Foreseeing from small pieces where a 2-RDM bound needs help: 8 electrons in 7 orbitals of aniline with its N–H8 and N–H9 bonds stretched to 1.15 Å

Aniline (C₆H₇N, SMILES Nc1ccccc1, with its heavy atoms numbered from the left), with its N–H8 and N–H9 bonds stretched from 1.01 to 1.15 Å. Bond lengths in Å: C2–C3, C2–C7 1.39; C6–C7 1.38. We keep 8 electrons in 7 localized RHF/6-31G orbitals, and freeze the other 42. Filled in the mean field: 1 = sp(N), 2 = σ(N–H8), 3 = σ(N–H9), 4 = π(C2–C7–C6). Empty: 5 = σ*(N–H8), 6 = σ*(N–H9), 7 = π*(C3–C2–C7).

H = Σ h_pq E_pq + ½ Σ (pq|rs)(E_pq E_rs − δ_qr E_ps), where E_pq = a_p†a_q + b_p†b_q, and a and b annihilate up and down electrons. Our bounds are for this finite model, defined by these rounded integrals, with h_pq = h_qp, (pq|rs) = (qp|rs) = (rs|pq) and all others zero. Repulsion integrals under 15 were replaced by their mean field. All energies are in millihartree.
h11 = −3511, h22 = −3668, h33 = −3704, h44 = −1968, h55 = −2773, h66 = −2806, h77 = −1942, h12 = −126, h13 = −126, h14 = 58, h15 = −56, h16 = −56, h17 = 328, h23 = −193, h24 = −6, h25 = −572, h26 = −44, h27 = −57, h34 = −7, h35 = −44, h36 = −525, h37 = −57, h47 = 161, h56 = −5, h57 = −4, h67 = −4
(11|11) = 668, (11|22) = 511, (11|33) = 511, (11|44) = 210, (11|55) = 481, (11|66) = 481, (11|77) = 308, (22|22) = 701, (22|33) = 450, (22|44) = 180, (22|55) = 643, (22|66) = 426, (22|77) = 266, (33|33) = 701, (33|44) = 198, (33|55) = 426, (33|66) = 643, (33|77) = 266, (44|44) = 401, (44|55) = 174, (44|66) = 191, (44|77) = 339, (55|55) = 649, (55|66) = 405, (55|77) = 253, (66|66) = 649, (66|77) = 253, (77|77) = 447
(12|12) = 40, (13|13) = 40, (15|15) = 25, (16|16) = 25, (17|17) = 36, (23|23) = 24, (25|25) = 174, (26|26) = 21, (35|35) = 21, (36|36) = 174, (47|47) = 63, (56|56) = 18
(11|12) = 33, (11|13) = 33, (11|15) = 15, (11|16) = 15, (11|17) = −100, (11|25) = 139, (11|36) = 139, (11|47) = −39, (11|56) = −26, (22|12) = 17, (22|15) = 21, (22|17) = −71, (22|23) = 27, (22|25) = 52, (22|27) = 21, (22|35) = 31, (22|36) = 119, (22|37) = 18, (22|47) = −34, (22|67) = 16, (33|13) = 17, (33|16) = 21, (33|17) = −71, (33|23) = 27, (33|25) = 119, (33|26) = 31, (33|27) = 18, (33|36) = 52, (33|37) = 21, (33|47) = −26, (33|57) = 16, (44|17) = 28, (44|25) = 23, (44|47) = 37, (55|15) = 18, (55|17) = −66, (55|23) = 15, (55|27) = 18, (55|35) = 25, (55|36) = 115, (55|37) = 15, (55|47) = −31, (66|16) = 18, (66|17) = −66, (66|23) = 15, (66|25) = 115, (66|26) = 25, (66|27) = 15, (66|37) = 18, (66|47) = −23, (77|17) = 27, (77|25) = 44, (77|36) = 44, (77|47) = −50
(12|15) = 26, (13|16) = 26, (17|25) = −30, (17|36) = −30, (23|25) = 17, (23|26) = 18, (23|35) = 18, (23|36) = 17, (23|56) = 15, (25|36) = 58, (26|56) = 17, (35|56) = 17

We want to raise a lower bound on the energy E of the lowest singlet. In a large molecule, trying every condition would be too slow. Can small pieces of it, as in the method of increments, tell us which to add? The variational 2-RDM (two-electron reduced density matrix) lower bound, or bootstrap, is a semidefinite program. Its unknowns are the one- and two-body moments (expectation values), and it minimizes ⟨H⟩ under conditions that the true state meets. The moments that it finds, the minimizer, need not be those of any state. They can be taken real, and averaged over spin rotations. We start with the sum rules ⟨N⟩ = 8, ⟨E_pq N⟩ = 8⟨E_pq⟩ and ⟨S²⟩ = 0, and with ⟨O†O⟩ ≥ 0 for every O that removes two electrons (the P condition), adds two (Q) or moves one (G). At each step we try several further conditions, and keep the cheapest that gains at least nine tenths as much as the best.

For orbital 1, say, α1 = a1†a1, β1 = b1†b1, α1′ = 1 − α1, n1 = E11, m1 = 2 − n1, S1 is its spin, and s1 and d1 project on single and double occupation. A configuration lists the number of electrons in each orbital. The upper bound comes from a truncated configuration-interaction (CI) trial state, here multireference CISD (up to two electrons moved from 2222000, 2022200 or 2202020), at −15252.782. Its main configurations, with their weights rounded down, are 2222000 96.5%, 2022200 1.1%, 2202020 1.1%, 2220002 0.37%, 2112110 0.23%, 1122101 0.10%. We build several such states with the help of full CI, which is affordable here, and pick one with a small error. Full CI also guides the search, by showing how much is left to gain. Numbers are computed in floating point unless they are called proved. Proved bounds are rounded outwards. Unproved energies and gains can be off by 1 in their last digit, as we round them so that they add up. Working uses the printed numbers, an expectation value given without working uses the unrounded moments, and a 0 may be a small number rounded.

We group each empty orbital with the filled one with which it has the largest exchange integral (pq|pq), which gives {1}, {2,5}, {3,6} and {4,7}. A piece is a few of these groups, with the other orbitals frozen at their mean-field occupations. P, Q and G are exact for two electrons or two holes, so the error starts with pairs of groups. We compare them with the lowest singlet of each such piece that has two to four empty orbitals.
piece | filled orbitals | largest integral that excites both | gap
{2,3,5,6} | σ(N–H8) and σ(N–H9) | (25|36) = 58 | 0.882
{2,4,5,7} | σ(N–H8) and π(C2–C7–C6) | none | 0.100
{3,4,6,7} | σ(N–H9) and π(C2–C7–C6) | none | 0.086
If these errors simply added, the whole bound's would be 1.068.

Step 1. P, Q and G give −15255.813, which leaves a gap of 3.031. We show a few of the moments, rounded, in units of 10⁻⁴. We mostly pick ones that differ a lot from the trial state's, or that a test below depends on.
moment | meaning | trial state | minimizer
d6 | σ*(N–H9) doubly occupied | 125 | 139
m1n7 | holes in sp(N) times electrons in π*(C3–C2–C7) | 48 | 117
m4n5 | holes in π(C2–C7–C6) times electrons in σ*(N–H8) | 2 | 157
m4n6 | holes in π(C2–C7–C6) times electrons in σ*(N–H9) | 2 | 149
S2·S6 | spin correlation of σ(N–H8) and σ*(N–H9) | 1 | 18
E63² | a pair from σ(N–H9) to σ*(N–H9) | −2161 | −2213
E74² | a pair from π(C2–C7–C6) to π*(C3–C2–C7) | −1235 | −1409
Against the trial state, the minimizer changes the terms of H that move no electrons by +5.37. Among the others, it saves most on moving a pair from π(C2–C7–C6) to π*(C3–C2–C7) (−1.09), then a pair from σ(N–H9) to σ*(N–H9) (−0.91), then a pair from σ(N–H8) to σ*(N–H8) (−0.91).
With K = n5 + n6 + n7 electrons excited, ⟨K(K − 1)⟩/⟨K⟩ would be 1 for double excitations alone. It is 1.04 in the trial state and 2.13 in the minimizer, whose excitations come in larger bunches.

To find the numbered tests, we scan thousands of simple inequalities at the minimizer, and pick a few that it breaks, favouring short ones with a large estimated gain.

Erdahl's T1 condition is ⟨O†O + OO†⟩ ≥ 0 for any sum O of products of three annihilators. The three-body terms cancel.
(1) This tests the amplitude for moving a pair from π(C2–C7–C6) to π*(C3–C2–C7) with the T1 operators u = a1a7b7 and v = a1a4b4, writing (u,v) for ⟨u†v + vu†⟩.
(u,u) = ⟨α1α7β7 + α1′α7′β7′⟩ = ⟨α1′ − α1′α7 − α1′β7 + α7β7⟩ = 36 − 34 − 25 + 61 = 38
(v,v) = ⟨α1α4β4 + α1′α4′β4′⟩ = ⟨1 − α1′ − α4′ − β4′ + α1′α4′ + α1′β4′ + α4′β4′⟩ = 10000 − 36 − 54 − 54 + 15 + 16 + 50 = 9937
(u,v) = ⟨a7†b7†b4a4⟩ = −705
For O = 14u + v, (O,O) = 196(38) + 9937 + 28(−705) = −2355, which is impossible. The trial state gives 1712.

(2) W = 3 S3·S6 − 5 S2·S6 vanishes unless σ*(N–H9) has an unpaired electron. If only orbital 3 has one too, W ≥ −9/4, and if only 2 has, W ≥ −5/4. If both have, W is −½ in the quartet and −3 or 4 in the doublets. So W ≥ −3 s6.
⟨3 s6 + 3 S3·S6 − 5 S2·S6⟩ = 3(39) + 3(−25) − 5(18) = −48, which is impossible. The trial state gives 21.9.

T2 is like T1, but for products of a creator followed by two annihilators. Braces limit O to some orbitals. Doublet or quartet limits O to that spin. We can ask that a few orbitals have a positive reduced density matrix, with only the electron numbers and spins that the other orbitals can complete. Its higher moments are new unknowns, shared with any other condition on those orbitals.
A condition's cost is its number of Lagrange multipliers: one for an equation or inequality, and r(r + 1)/2 for each spin block with r rows, which makes 3724 for P, Q and G. Its gain is the rise in the bound when we add it and solve again. Its gain in its piece is defined in the same way, for the piece made of its own orbitals, with the conditions kept so far that lie there.
condition | cost | gain in its piece | gain
T1 on {2,4,5,7} | 220 | 0.059 | 0.022
T1 on {3,4,6,7} | 220 | 0.058 | 0.015
quartet T2 on {2,3,5,6} | 300 | 0.769 | 0.602
quartet T2 on {2,4,5,7} | 300 | 0.059 | 0.042
quartet T2 on {3,4,6,7} | 300 | 0.058 | 0.036
density matrix of {2,3,5,6} | 902 | 0.882 | 1.225
We keep the density matrix of {2,3,5,6}, and the gap falls to 1.806.

Step 2.
moment | meaning | trial state | minimizer
m1m4 | holes in sp(N) times holes in π(C2–C7–C6) | 1 | 63
m1n7 | holes in sp(N) times electrons in π*(C3–C2–C7) | 48 | 109
m4n6 | holes in π(C2–C7–C6) times electrons in σ*(N–H9) | 2 | 152
n6n7 | electrons in σ*(N–H9) times electrons in π*(C3–C2–C7) | 14 | 178
E74² | a pair from π(C2–C7–C6) to π*(C3–C2–C7) | −1235 | −1365
⟨K(K − 1)⟩/⟨K⟩ is 1.89, against 1.04 in the trial state.

The negative eigenvalues of the whole T1 matrix, over spin orbitals, add up to −921 in those units, with most weight on products of the orbitals 456 (16%), 237 (12%), 156 (7%) and 466 (5%). Those of T2 add up to −4373, led by 7†56 (5%), 6†27 (5%), 5†27 (4%) and 6†37 (3%).

(3) This tests the amplitude for moving a pair from π(C2–C7–C6) to π*(C3–C2–C7) with the T2 operators u = b4†a1a7 and v = b7†a1a4.
(u,u) = ⟨α1β4′α7 + α1′β4α7′⟩ = ⟨α1′ − α1′β4′ − α1′α7 + β4′α7⟩ = 34 − 16 − 32 + 50 = 36
(v,v) = ⟨α1α4β7′ + α1′α4′β7⟩ = ⟨1 − α1′ − α4′ − β7 + α1′α4′ + α1′β7 + α4′β7⟩ = 10000 − 34 − 51 − 68 + 15 + 23 + 50 = 9935
(u,v) = ⟨−a7†b7†b4a4⟩ = 683
For O = 15u − v, (O,O) = 225(36) + 9935 − 30(683) = −2455, which is impossible. The trial state gives 1747.

(4) X = α5 + α6 − α4′ takes integer values, so X(X − 1) ≥ 0.
⟨½X(X − 1)⟩ = ⟨α4′ − α4′α5 − α4′α6 + α5α6⟩ = 51 − 34 − 39 + 12 = −10, which is impossible. The trial state gives 47.

T2′ extends T2 by letting each of its two squares add its own single annihilators, on any of the same orbitals, to O.
condition | cost | gain in its piece | gain
T1 on {2,3,5,6} | 220 | 0.000 | 0.000
T1 on {3,4,6,7} | 220 | 0.058 | 0.019
quartet T2 on {2,3,5,6} | 300 | 0.000 | 0.000
quartet T2 on {2,4,5,7} | 300 | 0.059 | 0.011
quartet T2 on {3,4,6,7} | 300 | 0.058 | 0.035
T1 on {1,2,4,5,7} | 875 | 0.333 | 0.333
quartet T2 on {1,2,4,5,7} | 1275 | 0.397 | 0.266
T2′ on {2,4,5,7} | 2928 | 0.100 | 0.040
The last addition has cut the gain of quartet T2 on {2,3,5,6} from 0.602 to 0.000. We keep T1 on {1,2,4,5,7}, and the gap falls to 1.473.

Step 3. The unit is now 10⁻⁵.
moment | meaning | trial state | minimizer
m4n5 | holes in π(C2–C7–C6) times electrons in σ*(N–H8) | 22 | 853
m4n6 | holes in π(C2–C7–C6) times electrons in σ*(N–H9) | 22 | 1467
n6n7 | electrons in σ*(N–H9) times electrons in π*(C3–C2–C7) | 140 | 1756
E63² | a pair from σ(N–H9) to σ*(N–H9) | −21610 | −21954
E74² | a pair from π(C2–C7–C6) to π*(C3–C2–C7) | −12354 | −13406
⟨K(K − 1)⟩/⟨K⟩ is 1.74, against 1.04 in the trial state.

(5) This tests the amplitude for moving an electron from σ*(N–H9) to π*(C3–C2–C7) with the T1 operators u = a4a5a6 and v = a4a5a7.
(u,u) = ⟨α4α5α6 + α4′α5′α6′⟩ = ⟨α4′ − α4′α5 − α4′α6 + α5α6⟩ = 482 − 217 − 372 + 114 = 7
(v,v) = ⟨α4α5α7 + α4′α5′α7′⟩ = ⟨α4′ − α4′α5 − α4′α7 + α5α7⟩ = 482 − 217 − 476 + 260 = 49
(u,v) = ⟨−a7†a6α4′ + a7†a6α5⟩ = −(−8) + 89 = 97
For O = u − v, (O,O) = 7 + 49 − 2(97) = −138, which is impossible. The trial state gives 470.

From here on, if no candidate gains much, we also try T2′ on one or two pieces of three groups, which we pick by an estimate on the whole molecule.
condition | cost | gain in its piece | gain
quartet T2 on {2,4,5,7} | 300 | 0.059 | 0.000
T1 on {1,3,4,6,7} | 875 | 0.368 | 0.113
density matrix of {3,4,6,7} | 902 | 0.086 | 0.174
quartet T2 on {1,2,4,5,7} | 1275 | 0.072 | 0.043
T2′ on {1,2,4,5,7} | 10455 | 0.129 | 0.252
T2′ on {2,3,4,5,6,7} | 30201 | 0.472 | 0.400
We keep T2′ on {2,3,4,5,6,7}, and the gap falls to 1.073.

Step 4.
moment | meaning | trial state | minimizer
m3n6 | holes in σ(N–H9) times electrons in σ*(N–H9) | 5160 | 5350
n5n7 | electrons in σ*(N–H8) times electrons in π*(C3–C2–C7) | 140 | 425
n6n7 | electrons in σ*(N–H9) times electrons in π*(C3–C2–C7) | 140 | 453
E31² | a pair from sp(N) to σ(N–H9) | 397 | 496
E52E63 | electrons from σ(N–H8) to σ*(N–H8) and from σ(N–H9) to σ*(N–H9) | −9627 | −10147
Against the trial state, the minimizer changes the terms of H that move no electrons by +2.66. Among the others, it saves most on moving two electrons from σ(N–H8) and σ(N–H9) to σ*(N–H8) and σ*(N–H9) (−0.60), then a pair from σ(N–H8) to σ*(N–H8) (−0.38), then a pair from σ(N–H9) to σ*(N–H9) (−0.36).
⟨K(K − 1)⟩/⟨K⟩ is 1.20, against 1.04 in the trial state.

The negative eigenvalues of T1 add up to −1009, led by 156 (17%), 147 (7%), 136 (6%) and 356 (6%). Those of T2 add up to −5843, led by 1†23 (4%), 3†15 (4%), 2†16 (4%) and 1†36 (4%).

(6) This tests the amplitude for moving a pair from sp(N) to σ(N–H9) with the T1 operators u = a3b3a6, v = a1b1a6 and w = a2b2a6.
(u,u) = ⟨α3β3α6 + α3′β3′α6′⟩ = ⟨α6 + α3′β3′ − α3′α6 − β3′α6⟩ = 1491 + 1228 − 1426 − 1249 = 44
(v,v) = ⟨α1β1α6 + α1′β1′α6′⟩ = ⟨α6 + α1′β1′ − α1′α6 − β1′α6⟩ = 1491 + 166 − 122 − 114 = 1421
(w,w) = ⟨α2β2α6 + α2′β2′α6′⟩ = ⟨α6 + α2′β2′ − α2′α6 − β2′α6⟩ = 1491 + 1232 − 97 − 106 = 2520
(u,v) = ⟨a3†b3†b1a1⟩ = 248
(u,w) = ⟨a3†b3†b2a2⟩ = 222
(v,w) = ⟨a2†b2†b1a1⟩ = 234
For O = 13u − 2v − w, (O,O) = 169(44) + 4(1421) + 2520 − 52(248) − 26(222) + 4(234) = −2092, which is impossible. The trial state gives 1544.

condition | cost | gain in its piece | gain
T1 on {2,3,5,6} | 220 | 0.000 | 0.000
quartet T2 on {3,4,6,7} | 300 | 0.058 | 0.000
quartet T2 on {1,2,4,5,7} | 1275 | 0.072 | 0.024
T2′ on {2,4,5,7} | 2928 | 0.100 | 0.000
T2′ on {1,2,3,5,6} | 10455 | 0.103 | 0.178
T2′ on {1,2,4,5,7} | 10455 | 0.129 | 0.056
T2′ on {1,3,4,6,7} | 10455 | 0.496 | 0.087
We keep T2′ on {1,2,3,5,6}, and the gap falls to 0.895.

Step 5. The unit is now 10⁻⁴.
moment | meaning | trial state | minimizer
m2n7 | holes in σ(N–H8) times electrons in π*(C3–C2–C7) | 14 | 39
n5n7 | electrons in σ*(N–H8) times electrons in π*(C3–C2–C7) | 14 | 43
n6n7 | electrons in σ*(N–H9) times electrons in π*(C3–C2–C7) | 14 | 44
E52² | a pair from σ(N–H8) to σ*(N–H8) | −2162 | −2181
E52E63 | electrons from σ(N–H8) to σ*(N–H8) and from σ(N–H9) to σ*(N–H9) | −963 | −1016
⟨K(K − 1)⟩/⟨K⟩ is 1.20, against 1.04 in the trial state.

condition | cost | gain in its piece | gain
quartet T2 on {2,3,5,6} | 300 | 0.000 | 0.000
T1 on {1,3,4,6,7} | 875 | 0.368 | 0.008
density matrix of {2,4,5,7} | 902 | 0.100 | 0.007
quartet T2 on {1,2,3,5,6} | 1275 | 0.000 | 0.000
T2′ on {3,4,6,7} | 2928 | 0.086 | 0.000
T2′ on {1,2,4,5,7} | 10455 | 0.129 | 0.043
T2′ on {1,3,4,6,7} | 10455 | 0.496 | 0.058
We keep T2′ on {1,3,4,6,7}, and the gap falls to 0.837.

At three of the five steps, a condition with the largest gain in its piece also gained most in the whole. These five additions cost 52888. Leaving out each addition in turn would lose 0.038, 0.044, 0.131, 0.149 and 0.058. For comparison, P, Q and G would leave 1.081 with all of T1 at a cost of 6958, or 0.269 with all of T2′ at a cost of 74781.

For the conditions that we kept, the Lagrange multipliers write H as a constant plus terms with nonnegative expectation values (a sum-of-squares certificate, too long to print). Rounding them and the trial state, checking in exact arithmetic and rounding the result outwards proves −15253.620 ≤ E ≤ −15252.781.
Evaluating the certificate in the trial state shows where the remaining gap is, rounded so as to add up: 0.013 in P, 0.047 in Q, 0.466 in G, 0.033 in the density matrix of {2,3,5,6}, 0.035 in T1 on {1,2,4,5,7}, 0.107 in T2′ on {2,3,4,5,6,7}, 0.060 in T2′ on {1,2,3,5,6} and 0.076 in T2′ on {1,3,4,6,7}. Full CI gives −15252.975, so 0.193 of the gap is the trial state's own error.